Building the Kantorovich potential of three electrons on 9 sites of a triangular lattice

A finite lattice model has three electrons, at most one per site. Along two unit vectors at 60°, the sites are A (2,0), B (1,1), C (2,1), D (0,2), E (1,2), F (2,2), G (3,2), H (1,3), J (2,3):

    A
   B C
  D E F G
     H J

The Coulomb pair energy 36/r is rounded to w = 36, 21, 18, 14, 12 at squared distances r² = 1, 3, 4, 7, 9. The mean occupations are ρ = A 0.5, B 0.2, C 0.2, D 0.55, E 0.4, F 0.4, G 0.1, H 0.4, J 0.25. A plan is a mixture of configurations (lists of occupied sites) with these means, and V is the least mean repulsion of any plan. No quantum state with these occupations has less.

The pair energies are
   B  C  D  E  F  G  H  J
A 36 36 18 21 18 14 14 12
B    36 36 36 21 14 18 14
C       21 36 36 21 21 18
D          36 18 12 21 14
E             36 18 36 21
F                36 36 36
G                   21 36
H                      36

Given any potential u on the sites, call a configuration's repulsion minus its sum of u its net energy. If c is the lowest of the 84 net energies, averaging gives V ≥ c + Σ u_i ρ_i. Start from the Hartree potential Σ_{j≠i} w_ij ρ_j, rounded: u = A 50, B 80, C 81, D 55, E 81, F 72, G 60, H 66, J 61. The lowest is BCJ, with c = 68 − 80 − 81 − 61 = −154, so V ≥ −154 + 196.3 = 42.3.

If every lowest configuration has at most k electrons in a set S, but ρ(S) > k, raising u on S by δ gains δ(ρ(S) − k), until a fuller configuration ties. Each step scans many sets for an S with a large gain. It lists the configurations that are lowest, then one that ties with them soonest and its present net energy. A site written twice counts double, and is raised by 2δ.
1. S = ADF has ρ = 1.45 but gets none from BCJ. CDJ has 1 there, at 53 − 81 − 55 − 61 = −144, so δ = 10. Now u = (60, 80, 81, 65, 81, 82, 60, 66, 61), c = −154, V ≥ 56.8.
2. S = DEH has ρ = 1.35 but gets at most 1 from BCJ, CDJ. CDH has 2 there, at 63 − 81 − 65 − 66 = −149, so δ = 5. Now u = (60, 80, 81, 70, 86, 82, 60, 71, 61), c = −159, V ≥ 58.55.
3. S = AEH has ρ = 1.3 but gets at most 1 from CDH, CDJ. AEF has 2 there, at 75 − 60 − 86 − 82 = −153, so δ = 6. Now u = (66, 80, 81, 70, 92, 82, 60, 77, 61), c = −165, V ≥ 60.35.
4. S = DEFGHJ has ρ = 2.1 but gets 2 from AEF, AEG, AEJ, CDH. DEG has 3 there, at 66 − 70 − 92 − 60 = −156, so δ = 9. Now u = (66, 80, 81, 79, 101, 91, 69, 86, 70), c = −183, V ≥ 61.25.
5. S = BDFJ has ρ = 1.4 but gets at most 1 from AEF, AEG, AEJ, CDH, DEG. ADF has 2 there, at 54 − 66 − 79 − 91 = −182, so δ = 1. Now u = (66, 81, 81, 80, 101, 92, 69, 86, 71), c = −184, V ≥ 61.65.
6. S = ABDEH has ρ = 2.05 but gets 2 from ADF, AEF, AEJ, BFH, CDH, DEG. AEH has 3 there, at 71 − 66 − 101 − 86 = −182, so δ = 2. Now u = (68, 83, 81, 82, 103, 92, 69, 88, 71), c = −188, V ≥ 61.75.
7. S = ABBDDEHJ has ρ = 3.05 but gets at most 3 from ADF, AEF, AEH, AEJ, BFH, CDH, DEG. BEJ has 4 there, at 71 − 83 − 103 − 71 = −186, so δ = 2. Now u = (70, 87, 81, 86, 105, 92, 69, 90, 73), c = −194, V ≥ 61.85.

The lowest configurations can now be mixed into ρ, and such a plan attains the bound:
probability | configuration | repulsion | sum of u
0.25 | ADF | 18 + 18 + 18 = 54 | 248
0.2 | AEJ | 21 + 12 + 21 = 54 | 248
0.2 | CDH | 21 + 21 + 21 = 63 | 257
0.15 | BFH | 21 + 18 + 36 = 75 | 269
0.1 | DEG | 36 + 12 + 18 = 66 | 260
0.05 | AEH | 21 + 14 + 36 = 71 | 265
0.05 | BEJ | 36 + 14 + 21 = 71 | 265
Hence V = 0.25·54 + 0.2·54 + 0.2·63 + 0.15·75 + 0.1·66 + 0.05·71 + 0.05·71 = 61.85, which is 36.12 below the mean field, Σ_{i<j} w_ij ρ_i ρ_j ≈ 97.97. Relative to that 36.12, the gap was 54% initially, 9.1% after step 2, 1.7% after step 4 and 0.28% after step 6.

Other starting points would have given:
trial potential | u, rounded | lowest | V ≥ | gap
zero | 0, 0, 0, 0, 0, 0, 0, 0, 0 | ADG, ADJ | 44 | 49%
the Fermi–Amaldi potential, 2/3 of Σ_{j≠i} w_ij ρ_j | 33, 53, 54, 37, 54, 48, 40, 44, 41 | BGH | 46.9 | 41%
the potential of ρ less the one unit of charge nearest the site (its own first) | 33, 51, 52, 39, 59, 50, 31, 45, 34 | BGH | 57.75 | 11%